Which of P, Q, G, T1 and T2 are needed: 8 electrons in 6 orbitals of the cyanate ion with its N–C bond stretched to 2.15 Å

The cyanate ion (CNO⁻, SMILES N#C[O-]), with its N–C bond stretched from 1.17 to 2.15 Å. It lies along z. Bond lengths in Å: C–O 1.21. We keep 8 electrons in 6 localized RHF/cc-pVDZ orbitals, and freeze the other 14. Filled in the mean field: 1 = πx(C–O), 2 = sp(C), 3 = px(N), 4 = py(N). Empty: 5 = πx*(C–O), 6 = pz(N).

H = Σ h_pq E_pq + ½ Σ (pq|rs)(E_pq E_rs − δ_qr E_ps), where E_pq = a_p†a_q + b_p†b_q, and a and b annihilate up and down electrons. Our bounds are for this finite model, defined by these rounded integrals, with h_pq = h_qp, (pq|rs) = (qp|rs) = (rs|pq) and all others zero. All energies are in millihartree.
h11 = −2444, h22 = −2880, h33 = −2577, h44 = −2577, h55 = −2372, h66 = −2738, h13 = −29, h15 = −159, h26 = −48, h35 = 59
(11|11) = 648, (11|22) = 351, (11|33) = 180, (11|44) = 178, (11|55) = 477, (11|66) = 184, (22|22) = 636, (22|33) = 296, (22|44) = 296, (22|55) = 510, (22|66) = 330, (33|33) = 579, (33|44) = 524, (33|55) = 259, (33|66) = 583, (44|44) = 579, (44|55) = 252, (44|66) = 583, (55|55) = 538, (55|66) = 273, (66|66) = 730
(12|12) = 15, (13|13) = 4, (15|15) = 117, (16|16) = 1, (23|23) = 9, (24|24) = 9, (25|25) = 78, (26|26) = 31, (34|34) = 28, (35|35) = 38, (36|36) = 31, (45|45) = 3, (46|46) = 31, (56|56) = 6
(11|13) = −12, (11|15) = −118, (11|26) = −38, (11|35) = 58, (22|13) = 20, (22|15) = 94, (22|26) = −69, (22|35) = 50, (33|13) = −6, (33|15) = 33, (33|26) = 51, (33|35) = −89, (44|13) = −5, (44|15) = 31, (44|26) = 51, (44|35) = −76, (55|13) = 11, (55|15) = 33, (55|26) = −58, (55|35) = 57, (66|13) = −5, (66|15) = 37, (66|26) = 69, (66|35) = −88
(12|16) = −3, (12|23) = 9, (12|25) = 32, (12|56) = −7, (13|15) = 19, (13|26) = −5, (13|35) = 5, (14|34) = −1, (14|45) = 1, (15|26) = −14, (15|35) = 4, (16|23) = −2, (16|25) = −6, (16|36) = −1, (16|56) = 2, (23|25) = 22, (23|36) = 6, (23|56) = −6, (24|46) = 6, (25|36) = −1, (25|56) = −17, (26|35) = −27, (34|45) = −7, (36|56) = −8

We want the energy E of the lowest singlet to within 1. In which order should the standard conditions be added, and which make others redundant? The variational 2-RDM (two-electron reduced density matrix) lower bound, or bootstrap, is a semidefinite program. Its unknowns are the one- and two-body moments (expectation values), and it minimizes ⟨H⟩ under conditions that the true state meets. The moments that it finds, the minimizer, need not be those of any state. They can be taken real, and averaged over spin rotations and the changes of orbitals' signs that leave H unchanged. They obey the sum rules ⟨N⟩ = 8, ⟨E_pq N⟩ = 8⟨E_pq⟩ and ⟨S²⟩ = 0, with ⟨b_p†a_q S₊⟩ = 0 since S₊ = Σ a_p†b_p annihilates a singlet. The usual conditions are ⟨O†O⟩ ≥ 0 for every O that removes two electrons (the P condition), adds two (Q) or moves one (G), and each splits into a singlet and a triplet block by the spin of O. We start with P alone. We leave aside doublet T2, which is by far the largest block. At each step we try several further conditions, and keep the cheapest that meets the target, or else the cheapest that gains at least two thirds as much as the best.

For orbital 1, say, α1 = a1†a1, β1 = b1†b1, α1′ = 1 − α1, n1 = E11, m1 = 2 − n1, S1 is its spin, and z1 and s1 project on zero and single occupation. A configuration lists the number of electrons in each orbital. The upper bound comes from a trial state, here the lowest singlet eigenvector, at −11384.007. Its main configurations, with their weights rounded down, are 222200 89.7%, 211211 3.1%, 222002 1.8%, 220202 1.7%, 221210 1.1%, 022220 1.0%. Numbers are computed in floating point unless they are called proved. Proved bounds are rounded outwards. Unproved energies and gains can be off by 1 in their last digit, as we round them so that they add up. Working uses the printed numbers, an expectation value given without working uses the unrounded moments, and a 0 may be a small number rounded.

Step 1. P alone gives −15969.836, which leaves a gap of 4585.829. We show a few of the moments, rounded, in units of 10⁻³. We mostly pick ones that differ a lot from the trial state's, or that a test below depends on.
moment | meaning | trial state | minimizer
n6 | electrons in pz(N) | 109 | 3691
z1 | πx(C–O) empty | 11 | −2948
m1n6 | holes in πx(C–O) times electrons in pz(N) | 2 | −18131
m2n6 | holes in sp(C) times electrons in pz(N) | 38 | 7382
S1·S6 | spin correlation of πx(C–O) and pz(N) | 0 | −2732
E51 | an electron from πx(C–O) to πx*(C–O) | 35 | −448
E62 | an electron from sp(C) to pz(N) | 93 | 1064
Against the trial state, the minimizer changes the terms of H that move no electrons by −3939.92. Among the others, it saves most on moving an electron from sp(C) to pz(N) (−652.97).

To find the numbered tests, we scan thousands of simple inequalities at the minimizer, and pick a few that it breaks, favouring short ones with a large estimated gain.

(1) This tests a diagonal element of G on πx(C–O) and pz(N), with u = a1†a6.
⟨u†u⟩ = ⟨α1′α6⟩ = ⟨¼ m1n6 − ⅓ S1·S6⟩ = ¼(−18131) − ⅓(−2732) ≈ −3622, which is impossible. The trial state gives 0.5.

(2) This tests a diagonal element of Q on πx(C–O), with u = a1†b1†.
⟨u†u⟩ = ⟨α1′β1′⟩ = ⟨z1⟩ = −2948, which is impossible. The trial state gives 10.6.

Erdahl's T1 condition is ⟨O†O + OO†⟩ ≥ 0 for any sum O of products of three annihilators. The three-body terms cancel. T2 is like T1, but for products of a creator followed by two annihilators. Doublet or quartet limits O to that spin.
A condition's cost is its number of Lagrange multipliers: one for an equation or inequality, and r(r + 1)/2 for each spin block with r rows, which makes 2034 for P, Q and G. Its least eigenvalue is that of its matrix at the current minimizer, in the moments' units, with a row for each distinct product of operators. Its gain is the rise in the bound when we add it and solve again.
condition | cost | least eigenvalue | gain
singlet Q | 231 | −2999 | 2862.740
triplet Q | 120 | −1000 | 2393.075
singlet G | 666 | −11993 | 4511.686
triplet G | 666 | −5997 | 2698.597
doublet T1 | 2485 | −2999 | 3594.085
quartet T1 | 210 | −1000 | 2215.578
quartet T2 | 4095 | −5998 | 4246.885
We keep singlet G, and the gap falls to 74.143.

Step 2.
moment | meaning | trial state | minimizer
n5 | electrons in πx*(C–O) | 85 | 390
m1n5 | holes in πx(C–O) times electrons in πx*(C–O) | 44 | 276
S3·S4 | spin correlation of px(N) and py(N) | 0 | −300
E43² | a pair from px(N) to py(N) | 36 | −761
E51² | a pair from πx(C–O) to πx*(C–O) | −199 | −556
With K = n5 + n6 electrons excited, ⟨K(K − 1)⟩/⟨K⟩ would be 1 for double excitations alone. It is 0.98 in the trial state and 1.56 in the minimizer, whose excitations come in larger bunches.

(3) This tests the spins and occupations of πx(C–O) and πx*(C–O) with the Q operators u = a1†b5† and v = b1†a5†.
⟨u†u⟩ = ⟨α1′β5′⟩ = ⟨½ m1 − ¼ m1n5 − ⅓ S1·S5⟩ = ½(66) − ¼(276) − ⅓(−46) ≈ −20.7, which is already impossible
⟨v†v⟩ = ⟨β1′α5′⟩ = ⟨½ m1 − ¼ m1n5 − ⅓ S1·S5⟩ = ½(66) − ¼(276) − ⅓(−46) ≈ −20.7, which is already impossible
⟨u†v⟩ = ⟨−a1†b5†b1a5⟩ = ⟨⅔ S1·S5⟩ = ⅔(−46) ≈ −31
For O = u + v, ⟨O†O⟩ = −20.7 + (−20.7) + 2(−31) ≈ −103, which is impossible. The trial state gives 0.1.

(4) An orbital that is empty or doubly occupied acts as a spin ½ (Anderson's pseudospin), which adding a pair flips. W = ¼[(n3 − 1)(n4 − 1) − (E34² + E43²)] is a product of the pseudospins of px(N) and py(N). It is ¼ or −¾ if neither is singly occupied, and otherwise 0. So W ≤ ¼(1 − s3).
⟨¼(1 − s3) − W⟩ = ⟨¼ m4 + ½ z3 − ¼ m3m4 + ½ E43²⟩ = ¼(201) + ½(−48) − ¼(156) + ½(−761) ≈ −393, which is impossible. The trial state gives 38.

condition | cost | least eigenvalue | gain
singlet Q | 231 | −438 | 55.631
triplet Q | 120 | −62 | 23.511
triplet G | 666 | −403 | 22.792
doublet T1 | 2485 | −434 | 31.702
quartet T1 | 210 | −50 | 9.586
quartet T2 | 4095 | −412 | 50.988
We keep singlet Q, and the gap falls to 18.512.

Step 3.
moment | meaning | trial state | minimizer
n5 | electrons in πx*(C–O) | 85 | 192
m1n5 | holes in πx(C–O) times electrons in πx*(C–O) | 44 | 93
S3·S5 | spin correlation of px(N) and πx*(C–O) | −30 | −93
E53 | an electron from px(N) to πx*(C–O) | 148 | 183
E64² | a pair from py(N) to pz(N) | −265 | −392
⟨K(K − 1)⟩/⟨K⟩ is 1.58, against 0.98 in the trial state.

(5) This tests the amplitude for moving a pair from py(N) to pz(N) with the T2 operators u = a4†a2a6 and v = b6†a2b4, writing (u,v) for ⟨u†v + vu†⟩.
(u,u) = ⟨α2α4′α6 + α2′α4α6′⟩ = ⟨½ m2 − ¼ m2m4 − ¼ m2n6 + ¼ m4n6 − ⅓ S2·S4 + ⅓ S2·S6 − ⅓ S4·S6⟩ = ½(63) − ¼(45) − ¼(140) + ¼(132) − ⅓(11) + ⅓(−29) − ⅓(−9) ≈ 7.9
(v,v) = ⟨α2β4β6′ + α2′β4′β6⟩ = ⟨1 − ½ m2 − ½ m4 − ½ n6 + ¼ m2m4 + ¼ m2n6 + ¼ m4n6 − ⅓ S2·S4 + ⅓ S2·S6 − ⅓ S4·S6⟩ = 1000 − ½(63) − ½(70) − ½(161) + ¼(45) + ¼(140) + ¼(132) − ⅓(11) + ⅓(−29) − ⅓(−9) ≈ 922
(u,v) = ⟨a6†b6†b4a4⟩ = ⟨½ E64²⟩ = ½(−392) = −196
For O = 5u + v, (O,O) = 25(7.9) + 922 + 10(−196) = −840.5, which is impossible. The trial state gives 241.

(6) This tests a diagonal element of Q on πx(C–O) and πx*(C–O), with u = a1†b5†.
⟨u†u⟩ = ⟨α1′β5′⟩ = ⟨½ m1 − ¼ m1n5 − ⅓ S1·S5⟩ = ½(28) − ¼(93) − ⅓(−10) ≈ −5.9, which is impossible. The trial state gives 0.5.

condition | cost | least eigenvalue | gain
triplet Q | 120 | −15 | 8.332
triplet G | 666 | −25 | 5.265
doublet T1 | 2485 | −38 | 9.425
quartet T1 | 210 | −13 | 3.141
quartet T2 | 4095 | −36 | 12.954
We keep doublet T1, and the gap falls to 9.087.

Step 4. The unit is now 10⁻⁴.
moment | meaning | trial state | minimizer
m3 | holes in px(N) | 854 | 1406
z1 | πx(C–O) empty | 106 | 160
m4n6 | holes in py(N) times electrons in pz(N) | 763 | 1416
n5n6 | electrons in πx*(C–O) times electrons in pz(N) | 377 | 1308
E51² | a pair from πx(C–O) to πx*(C–O) | −1988 | −2411
Against the trial state, the minimizer changes the terms of H that move no electrons by +11.25. Among the others, it saves most on moving a pair from πx(C–O) to πx*(C–O) (−4.95), then an electron from px(N) to πx*(C–O) (−3.98), then two electrons from sp(C) and px(N) to πx*(C–O) and pz(N) (−2.89).
⟨K(K − 1)⟩/⟨K⟩ is 1.57, against 0.98 in the trial state.

(7) This tests the spins and occupations of πx(C–O) with the G operators u = α1′ and v = β1′.
⟨u†u⟩ = ⟨α1′⟩ = ⟨½ m1⟩ = ½(244) = 122
⟨v†v⟩ = ⟨β1′⟩ = ⟨½ m1⟩ = ½(244) = 122
⟨u†v⟩ = ⟨α1′β1′⟩ = ⟨z1⟩ = 160
For O = u − v, ⟨O†O⟩ = 122 + 122 − 2(160) = −76, which is impossible. The trial state gives 13.2.

(8) This tests the amplitude for moving an electron from sp(C) to pz(N) with the T1 operators u = a3a4a6 and v = a2a3a4.
(u,u) = ⟨α3α4α6 + α3′α4′α6′⟩ = ⟨½ n6 + ¼ m3m4 − ¼ m3n6 − ¼ m4n6 + ⅓ S3·S4 + ⅓ S3·S6 + ⅓ S4·S6⟩ = ½(1617) + ¼(−3) − ¼(1648) − ¼(1416) + ⅓(−83) + ⅓(−9) + ⅓(−42) ≈ −2.9, which is already impossible
(v,v) = ⟨α2α3α4 + α2′α3′α4′⟩ = ⟨1 − ½ m2 − ½ m3 − ½ m4 + ¼ m2m3 + ¼ m2m4 + ¼ m3m4 + ⅓ S2·S3 + ⅓ S2·S4 + ⅓ S3·S4⟩ = 10000 − ½(510) − ½(1406) − ½(703) + ¼(574) + ¼(297) + ¼(−3) + ⅓(−43) + ⅓(74) + ⅓(−83) ≈ 8890
(u,v) = ⟨a6†a2 − a6†a2α3′ − a6†a2α4′⟩ = ⟨½ E62 − ⅙ E62m3 − ⅙ E62m4 − ⅙ E63E32 − ⅙ E64E42⟩ = ½(1141) − ⅙(330) − ⅙(−67) − ⅙(63) − ⅙(−76) ≈ 529
For O = 16u − v, (O,O) = 256(−2.9) + 8890 − 32(529) ≈ −8780, which is impossible. The trial state gives 25986.

condition | cost | least eigenvalue | gain
triplet Q | 120 | −61 | 4.335
triplet G | 666 | −98 | 2.267
quartet T1 | 210 | −72 | 0.970
quartet T2 | 4095 | −149 | 5.436
We keep triplet Q, and the gap falls to 4.752.

Step 5.
moment | meaning | trial state | minimizer
z2 | sp(C) empty | 68 | 101
n5n6 | electrons in πx*(C–O) times electrons in pz(N) | 377 | 986
S1·S4 | spin correlation of πx(C–O) and py(N) | 0 | −80
S2·S6 | spin correlation of sp(C) and pz(N) | −233 | −267
E53 | an electron from px(N) to πx*(C–O) | 1476 | 1681
⟨K(K − 1)⟩/⟨K⟩ is 1.46, against 0.98 in the trial state.

(9) W = 2 S2·S6 + S2·S3 vanishes unless sp(C) has an unpaired electron. If only orbital 6 has one too, W ≥ −3/2, and if only 3 has, W ≥ −¾. If both have, W is ¾ in the quartet and −¾ ± ½√3 in the doublets. So, rounding down, W ≥ −(13/8) s2.
⟨(13/8) s2 + 2 S2·S6 + S2·S3⟩ = (13/8)(316) + 2(−267) + (−43) = −63.5, which is impossible. The trial state gives 10.7.

(10) This tests the spins and occupations of πx(C–O), px(N) and py(N) with the T2 operators u = b1†a1a3 and v = b4†a3a4.
(u,u) = ⟨α1β1′α3 + α1′β1α3′⟩ = ⟨½ m1 − z1 + ⅔ S1·S3⟩ = ½(283) − 113 + ⅔(−5) ≈ 25.2
(v,v) = ⟨α3α4β4′ + α3′α4′β4⟩ = ⟨½ m4 − z4 + ⅔ S3·S4⟩ = ½(575) − 285 + ⅔(−11) ≈ −4.8, which is already impossible
(u,v) = ⟨a1†b4†b1a4⟩ = ⟨−⅔ S1·S4⟩ = −⅔(−80) ≈ 53
For O = u − v, (O,O) = 25.2 + (−4.8) − 2(53) ≈ −86, which is impossible. The trial state gives 5.2.

condition | cost | least eigenvalue | gain
triplet G | 666 | −81 | 0.994
quartet T1 | 210 | 30 | 0.000
quartet T2 | 4095 | −102 | 2.592
The last addition has cut the gain of quartet T1 from 0.970 to 0.000. We keep quartet T2, and the gap falls to 2.160.

We stop here, at our limit of five steps.

The bound falls short of the target.

T2′ extends T2 by letting each of its two squares add its own single annihilators, on any of the same orbitals, to O.
We are left with singlet P, triplet P, singlet G, singlet Q, doublet T1, triplet Q and quartet T2, which cost 7948 and leave 2.160. For comparison, P, Q and G leave 8.382, and all nine blocks leave 2.160. Adding all of T2′ to those, at a cost of 30201, would leave 0.423.

For the conditions that we kept, the Lagrange multipliers write H as a constant plus terms with nonnegative expectation values (a sum-of-squares certificate, too long to print). Rounding them and the trial state, checking in exact arithmetic and rounding the result outwards proves −11386.168 ≤ E ≤ −11384.007.
Evaluating the certificate in the trial state shows where the remaining gap is, rounded so as to add up: 0.751 in singlet G, 0.340 in singlet Q, 0.556 in doublet T1, 0.066 in triplet Q and 0.447 in quartet T2. The other conditions have under 0.001 each.